⁸Li in the p3/2–p1/2 shell model with pairing and quadrupole forces, spin 0

⁸Li is modelled as one proton and three neutrons outside an inert ⁴He core, in the finite basis of the orbits 0p3/2 and 0p1/2 at ε = 0 and 3 MeV. They interact only through isovector pairing of time-reversed states, with G = 1 MeV (so that a J = 0 pair in one orbit gains (j + ½)G), and the force −1.5 MeV·(r₁r₂/b²)² P₂(cos θ₁₂) between distinct nucleons, for oscillator orbitals of length b. Bound E, the lowest of the 4 levels with spin I = 0.

After allowing for any numerical error, bounds are rounded outwards (lower ones down, upper ones up). Gaps come from the printed numbers.

Diagonal elements of the interaction V, in MeV:
p3/2–p3/2, J = 0…3: −3.88, −0.38, 1.13, −0.38
p3/2–p1/2, J = 1, 2: −1.88, −0.38 (T = 0) and 1.88, 0.38 (T = 1)
p1/2–p1/2, J = 0, 1: −1.00, 0
Between J = 0 pairs in p3/2, p1/2, V ≈ [−3.88, −4.07; −4.07, −1.00].

Average over all determinants of protons (p3/2)¹, neutrons (p3/2)³. Pair counts times means of the unrounded V, isospin 0 then 1, are 1.875·(−0.375) + 4.125·0.292 for p3/2–p3/2. With Σε = 0, this centroid, taken without regard to spin, is 0.50.

H is the sum over 6 pairs of V + (ε₁ + ε₂)/3, whose lowest eigenvalues, with their (J, T), are at least −6.179 (0, 1), −3.137 (1, 0), −0.376 (3, 0) and 0.181 (2, 1). So E ≥ 6·(−6.179) ≥ −37.08. By Yang's bound one pair state holds at most 4·10/(2·12) = 5/3 pairs, so filling the multiplets gives E ≥ 5·(−6.179) + 1·(−3.137) ≥ −34.04.

Minimizing ⟨H⟩ over two-body density matrices that obey necessary conditions gives a lower bound. Coupled to good angular momentum, the matrix has 15 entries, with ⟨I²⟩ = 0 and ⟨T²⟩ ≥ 2. D, Q and G require ⟨O†O⟩ ≥ 0 for O = aa, a†a† and a†a, and T1 and T2 require ⟨O†O + OO†⟩ ≥ 0 for a†a†a† and a†a†a, in blocks labelled by the rank and isospin of O. Where a row's optimum clearly violates a block not yet imposed, one is named. The last row gives up isospin averaging, to fix exactly Z = 1 valence proton.
conditions | blocks, largest size | E ≥ | gap | violated eigenvalue | time
D | 6, 3 | −24.69 | 350% | G(1, 0): −0.50 | 20 ms
DQ | 12, 3 | −24.69 | 350% | G(1, 0): −0.50 | 20 ms
DG | 14, 4 | −12.18 | 165% | T2(1/2, 1/2): −0.046 | 20 ms
DQG | 20, 4 | −12.18 | 165% | T2(1/2, 1/2): −0.046 | 30 ms
+T1 | 27, 5 | −12.18 | 165% | T2(1/2, 1/2): −0.046 | 30 ms
+T2 | 36, 17 | −11.33 | 152% | – | 70 ms
+sharp Z | 40, 33 | −3.78 | 41% | – | 0.2 s
From above, diagonalization (28 states, 30 ms) gives −1.04. So −3.78 ≤ E ≤ −1.04 MeV, with the lower bound from the +sharp Z row, whose own certificate isn't printed. Gaps to that upper bound are shares of 6.75 MeV, the depth of V's lowest eigenvalue.

In the trial state, the DQG certificate's squares make up its gap of 11.14 MeV (T² 95%, D 4%, G 1%). Of its 8 G blocks, these matter most. Listed, from unrounded values, are the lowest eigenvalue at the DQ optimum, the MeV lost if the block is dropped, its squares' value in the trial state, and the main transitions in its leading square (where that is well determined).
block | eigenvalue | loss | value | transitions
(1, 0) | −0.50 | 4.3 | 0.08 | –
(3, 0) | −0.24 | 1.6 | 0 | 100% p3/2→p3/2
(2, 0) | −0.38 | 0.26 | 0.03 | 68% p1/2→p3/2, 32% p3/2→p1/2

The orbits' occupations (uncertified), and the number of pairs in the fullest J = 0 isotriplet:
optimum | p3/2 | p1/2 | pairs
DQ | 3.00 | 1.00 | 4.00
DQG | 3.30 | 0.70 | 1.97
+T1 | 3.30 | 0.70 | 1.97
+T2 | 3.29 | 0.71 | 1.81
diagonalization | 3.36 | 0.64 | 1.24

The lowest level of each of these spins, with the same H, has these two lower bounds and upper bound:
I | DQG | +T2, proton number fixed exactly | E ≤
0 | −12.18 | −3.78 | −1.04
1 | −11.20 | −5.34 | −2.54
2 | −9.07 | −4.38 | −3.85
3 | −4.57 | −0.85 | −0.52
4 | 2.62 | 5.24 | 5.26
These figures can't order I = 1 against I = 2. Above the I = 2 level, I = 0 lies at 0.07 to 3.34, I = 3 lies at 3.00 to 3.86 and I = 4 lies at 9.09 to 9.64 MeV.